Bounds without integrals for a hindered plane rotor

(a) A plane rotor has H = −d²/dθ² + V with V = (1/2) cos θ − (1/4) cos 2θ + (1/2) cos 3θ, on 2π-periodic functions and in units of its rotational constant. E₀ is its lowest energy. Enclose E₀ between the extremes of local energies.
(b) As in (a), with V = (1/2) cos θ − (1/2) cos 2θ + (1/2) cos 3θ.
(c) As in (a), with V = (1/2) cos θ − cos 2θ + (1/2) cos 3θ.

Bounds are rounded outwards (lower ones down, upper ones up). Gaps and percentages come from the rounded numbers as printed.

(a) The ground state has no node, so work among states even in θ. With c = cos θ ∈ [−1, 1], V = 2c³ − c²/2 − c + 1/4.

The positive function φ = exp(−∫W dθ) has the local energy U = Hφ/φ = V + W′ − W². Barta's inequality gives E₀ ≥ inf U. If φ has finite energy, its energy is an average of U, so E₀ ≤ sup U too.

With W = (bc² + a) sin θ, U = b²c⁶ + (2ab − b²)c⁴ + (3b + 2)c³ + (a² − 2ab − 1/2)c² + (a − 2b − 1)c + 1/4 − a², and inf U is largest near a = −0.347 and b = −0.630. For W = (−2c²/3 − 1/3) sin θ,
  W′ = c − 2c³ and W² = −4c⁶/9 + c²/3 + 1/9
  U = 4c⁶/9 − 5c²/6 + 5/36
  U + 11/36 = 4c⁶/9 − 5c²/6 + 4/9 = (c² − 3/4)²(4c²/9 + 5/12) + (1/4)(c² − 11/12)² ≥ 0
so E₀ ≥ −11/36 > −0.306.

The same form can make sup U small instead. For W = (−c²/2 − 2/3) sin θ,
  W′ = c/3 − 3c³/2 and W² = −c⁶/4 − 5c⁴/12 + 2c²/9 + 4/9
  U = c⁶/4 + 5c⁴/12 + c³/2 − 13c²/18 − 2c/3 − 7/36
  −1/20 − U = (c + 1/3)²[(1 − c)[(c + 1)[(1/4)(c − 1/3)² + 13/18] + 1/54] + 5/648] + (1/8)(c + 55/81)² + 37/65610 ≥ 0
so E₀ ≤ −1/20 = −0.05. Here φ is smooth and bounded.

So −0.306 ≤ E₀ ≤ −0.050, a gap of 24% of the zero-point energy (1.08). Numerically (uncertified) E₀ ≈ −0.1705. On the same scale the lower bound misses it by 13%, and the upper by 11%.

(b) With c = cos θ ∈ [−1, 1], V = 2c³ − c² − c + 1/2.

With W = (bc² + ac) sin θ, U = b²c⁶ + 2abc⁵ + (a² − b²)c⁴ + (−2ab + 3b + 2)c³ + (−a² + 2a − 1)c² − (2b + 1)c + 1/2 − a, and inf U is largest near a = 0.841 and b = −0.287. For W = (4c/5 − 2c²/5) sin θ,
  W′ = −6c³/5 + 8c²/5 + 4c/5 − 4/5 and W² = −4c⁶/25 + 16c⁵/25 − 12c⁴/25 − 16c³/25 + 16c²/25
  U = 4c⁶/25 − 16c⁵/25 + 12c⁴/25 + 36c³/25 − c²/25 − c/5 − 3/10
  U + 23/50 = (c + 4/5)²[(c − 1/3)²[(4/25)(c − 37/15)² + 1652/5625] + (4052c/84375 + 47/625)] + (1599c/78125 + 68/3125) ≥ 0
so E₀ ≥ −23/50 = −0.46.

The same form can make sup U small instead. For W = (c/3 − 2c²/3) sin θ,
  W′ = −2c³ + 2c²/3 + 4c/3 − 1/3 and W² = −4c⁶/9 + 4c⁵/9 + c⁴/3 − 4c³/9 + c²/9
  U = 4c⁶/9 − 4c⁵/9 − c⁴/3 + 4c³/9 − 4c²/9 + c/3 + 1/6
  1/4 − U = (c − 1/2)²[(4/9)c²(c + 1)(1 − c) + 1/3] ≥ 0
so E₀ ≤ 1/4 = 0.25. Here φ is smooth and bounded.

So −0.46 ≤ E₀ ≤ 0.25, a gap of 56% of the zero-point energy (1.27). Numerically (uncertified) E₀ ≈ −0.228. On the same scale the lower bound misses it by 18%, and the upper by 38%.

(c) With c = cos θ ∈ [−1, 1], V = 2c³ − 2c² − c + 1.

With W = (bc + a) sin θ, U = b²c⁴ + (2ab + 2)c³ + (a² − b² + 2b − 2)c² + (−2ab + a − 1)c − a² − b + 1, and inf U is largest near a = −0.500 and b = 1.00. For W = (c − 1/2) sin θ,
  W′ = 2c² − c/2 − 1 and W² = −c⁴ + c³ + 3c²/4 − c + 1/4
  U = c⁴ + c³ − 3c²/4 − c/2 − 1/4
  U + 1/2 = c⁴ + c³ − 3c²/4 − c/2 + 1/4 = (c + 1)²(c − 1/2)² ≥ 0
so E₀ ≥ −1/2 = −0.5.

The same form can make sup U small instead. For W = (13c/20 − 1) sin θ,
  W′ = 13c²/10 − c − 13/20 and W² = −169c⁴/400 + 13c³/10 − 231c²/400 − 13c/10 + 1
  U = 169c⁴/400 + 7c³/10 − 49c²/400 − 7c/10 − 13/20
  −7/20 − U = (c + 1)(1 − c)[(169/400)(c + 140/169)² + 17/1690] ≥ 0
so E₀ ≤ −7/20 = −0.35. Here φ is smooth and bounded.

So −0.500 ≤ E₀ ≤ −0.350, a gap of 9.3% of the zero-point energy (1.61). Numerically (uncertified) E₀ ≈ −0.3934. On the same scale the lower bound misses it by 6.6%, and the upper by 2.7%.